Ground-state bootstrap of a soft mode with two components

On the whole of ℝ², with ħ = 1, H = ½(p_x² + p_y²) + V and
  V = −0.5(x² + y²) + 0.25(x² + y²)² − 0.5x²y² + 0.1(x² + y²)³.
Bound the ground energy E₀ on both sides.

Bounds, including derived ones, are rounded outwards (lower ones down, upper ones up). Widths, growth factors and percentages come from the printed numbers, and keep two significant digits.

Expanded, V = 0.1x⁶ + 0.3x⁴y² + 0.3x²y⁴ + 0.1y⁶ + 0.25x⁴ + 0.25y⁴ − 0.5x² − 0.5y². The ground state is invariant under y → −y, x → −x and (x, y) → (y, x). The partial derivatives of V are
  V_x = 0.6x⁵ + 1.2x³y² + 0.6xy⁴ + x³ − x
  V_y = 0.6x⁴y + 1.2x²y³ + 0.6y⁵ + y³ − y
Stationarity, ⟨[H, O]⟩ = 0, gives
  O = xp_x: ⟨p_x²⟩ = 0.6⟨x⁶⟩ + 1.2⟨x⁴y²⟩ + 0.6⟨x²y⁴⟩ + ⟨x⁴⟩ − ⟨x²⟩
So E₀ = ⟨ε⟩, with ε = 0.4x⁶ + 1.2x⁴y² + 1.2x²y⁴ + 0.4y⁶ + 0.75x⁴ + 0.75y⁴ − x² − y².

Every state has ⟨O†O⟩ ≥ 0, and the ground state also has ⟨O†[H, O]⟩ ≥ 0, as O cannot lower its energy. For O = ∂_x + W, with a polynomial W, these are ⟨P⟩ ≥ 0 and ⟨N⟩ ≥ 0, where
  P = xV_x + W² − W_x, N = ½V_xx − 2WV_x + 0.5|∇W|², and likewise in the other variables.

From below:
  O = ∂_x + 0.66x + 0.43x³ + 0.24xy²: P₁ = 0.7849x⁶ + 1.4064x⁴y² + 0.6576x²y⁴ + 1.5676x⁴ + 0.3168x²y² − 1.8544x² − 0.24y² − 0.66
  O = ∂_y + 0.66y + 0.24x²y + 0.43y³: P₂ = 0.6576x⁴y² + 1.4064x²y⁴ + 0.7849y⁶ + 0.3168x²y² + 1.5676y⁴ − 0.24x² − 1.8544y² − 0.66
  ε − 0.5P₁ − 0.5P₂ = 0.00755x⁶ + 0.168x⁴y² + 0.168x²y⁴ + 0.00755y⁶ − 0.0338x⁴ − 0.3168x²y² − 0.0338y⁴ + 0.0472x² + 0.0472y² + 0.66
This equals 0.653 + Σ vᵀGv, where the positive pivots of G's Gaussian elimination show that it is a sum of squares:
  v = (y², x², 1), G = [0.00574, 0.00344, −0.005315; 0.00344, 0.00574, −0.005315; −0.005315, −0.005315, 0.007], pivots ≈ 0.0057, 0.0037, 8.5×10⁻⁴
  v = (xy², x³, x), G = [0.11424, 0.0269, −0.08092; 0.0269, 0.00755, −0.01977; −0.08092, −0.01977, 0.05783], pivots ≈ 0.11, 0.0012, 9.0×10⁻⁵
  v = (y³, x²y, y), G = [0.00755, 0.02688, −0.01977; 0.02688, 0.1142, −0.08092; −0.01977, −0.08092, 0.05783], pivots ≈ 0.0076, 0.019, 6.4×10⁻⁵
Hence E₀ ≥ 0.653.

From above:
  O = ∂_x + 2.6x: N₃ = −3.12x⁶ − 6.24x⁴y² − 3.12x²y⁴ − 3.7x⁴ + 1.8x²y² + 0.3y⁴ + 6.7x² + 2.88
  O = ∂_y + 2.6y: N₄ = −3.12x⁴y² − 6.24x²y⁴ − 3.12y⁶ + 0.3x⁴ + 1.8x²y² − 3.7y⁴ + 6.7y² + 2.88
  −ε − 0.16N₃ − 0.16N₄ = 0.0992x⁶ + 0.2976x⁴y² + 0.2976x²y⁴ + 0.0992y⁶ − 0.206x⁴ − 0.576x²y² − 0.206y⁴ − 0.072x² − 0.072y² − 0.9216
This equals −1.3 + Σ vᵀGv:
  v = (y², x², 1), G = [0.124, 0.096, −0.1975; 0.096, 0.124, −0.1975; −0.1975, −0.1975, 0.3784], pivots ≈ 0.12, 0.050, 0.024
  v = (xy², x³, x), G = [0.131, 0.0833, −0.192; 0.0833, 0.0992, −0.165; −0.192, −0.165, 0.323], pivots ≈ 0.13, 0.046, 0.0018
  v = (y³, x²y, y), G = [0.0992, 0.0833, −0.165; 0.0833, 0.131, −0.192; −0.165, −0.192, 0.323], pivots ≈ 0.099, 0.061, 0.0018
Hence E₀ ≤ 1.3.

Give weight 1 to x and y and weight 3 to each momentum. Both conditions, for all O up to a total weight, and stationarity, for products of two such O, form a semidefinite program in the moments. Its least and greatest ⟨H⟩ bound E₀, and its duals are checked exactly. The width between the bounds is relative to the zero-point energy, E₀ − min V ≈ 0.958.

constraints | free moments | lower | upper | width | seconds
⟨V⟩ with position moments only | 5 | −0.2765 | none | — | 0.03
weight 3, without ⟨O†[H, O]⟩ ≥ 0 | 5 | 0.658 | none | — | 0.03
weight 3 (12 operators) | 7 | 0.658 | 1.089 | 0.45 | 0.06
weight 4 (21 operators) | 12 | 0.668 | 0.6858 | 0.019 | 0.1
weight 5 (33 operators) | 18 | 0.68057 | 0.68154 | 0.0010 | 0.1
weight 6 (51 operators) | 24 | 0.681108 | 0.681144 | 3.8×10⁻⁵ | 0.2
weight 7 (75 operators) | 33 | 0.681132459 | 0.681132495 | 3.8×10⁻⁸ | 0.3

Trial states give E₀ ≤ 0.6907 (Hartree product) and E₀ ≤ 0.681132475 (44 oscillator states a variable). The bootstrap's upper bound passes the first at weight 4.

With constraints left out at weight 5, each bound's distance from the opposite end of the best interval, [0.681132459, 0.681132475], grows by the factor in brackets:

restriction | lower | upper
momenta appear in no product | 0.6787 (×4.3) | 1.019 (×830)
no O above weight 3 mixes variables | 0.667 (×25) | 0.817 (×330)
⟨O†O⟩ only without momenta | 0.233 (×800) | 0.814 (×330)
⟨O†[H, O]⟩ ≥ 0 only to weight 4, stationarity kept | 0.68057 (×1.0) | 0.6846 (×8.5)
⟨O†O⟩ only to weight 4 | 0.670 (×20) | 0.6836 (×6.1)

The same constraints bound other means. The further columns are uncertified.

mean of | certified at weight 5 | a loose optimum at weight 3, without ⟨O†[H, O]⟩ ≥ 0 | Hartree product state
x² | [0.4058, 0.4073] | 0.42 | 0.40
x²y² | [0.1479, 0.1495] | 0.20 | 0.16
x⁴ | [0.4214, 0.4247] | 0.41 | 0.41
p_x² | [0.6606, 0.6618] | 0.65 | 0.67

O = x − 0.08x³ − 0.06xy² has zero mean, ⟨O[H, O]⟩ ≤ 0.3944 and ⟨O²⟩ ≥ 0.3263, so E₁ − E₀ ≤ 1.209 (diagonalization gives 1.204). The variance of x is at least 0.405, so the dipole sum rule makes its polarizability at least 4 × 0.405² ≥ 0.656. A Gaussian with variances 0.36 and 0.36 gives E₀ ≤ 0.7528, above the best upper bound by 7.5% of the zero-point energy.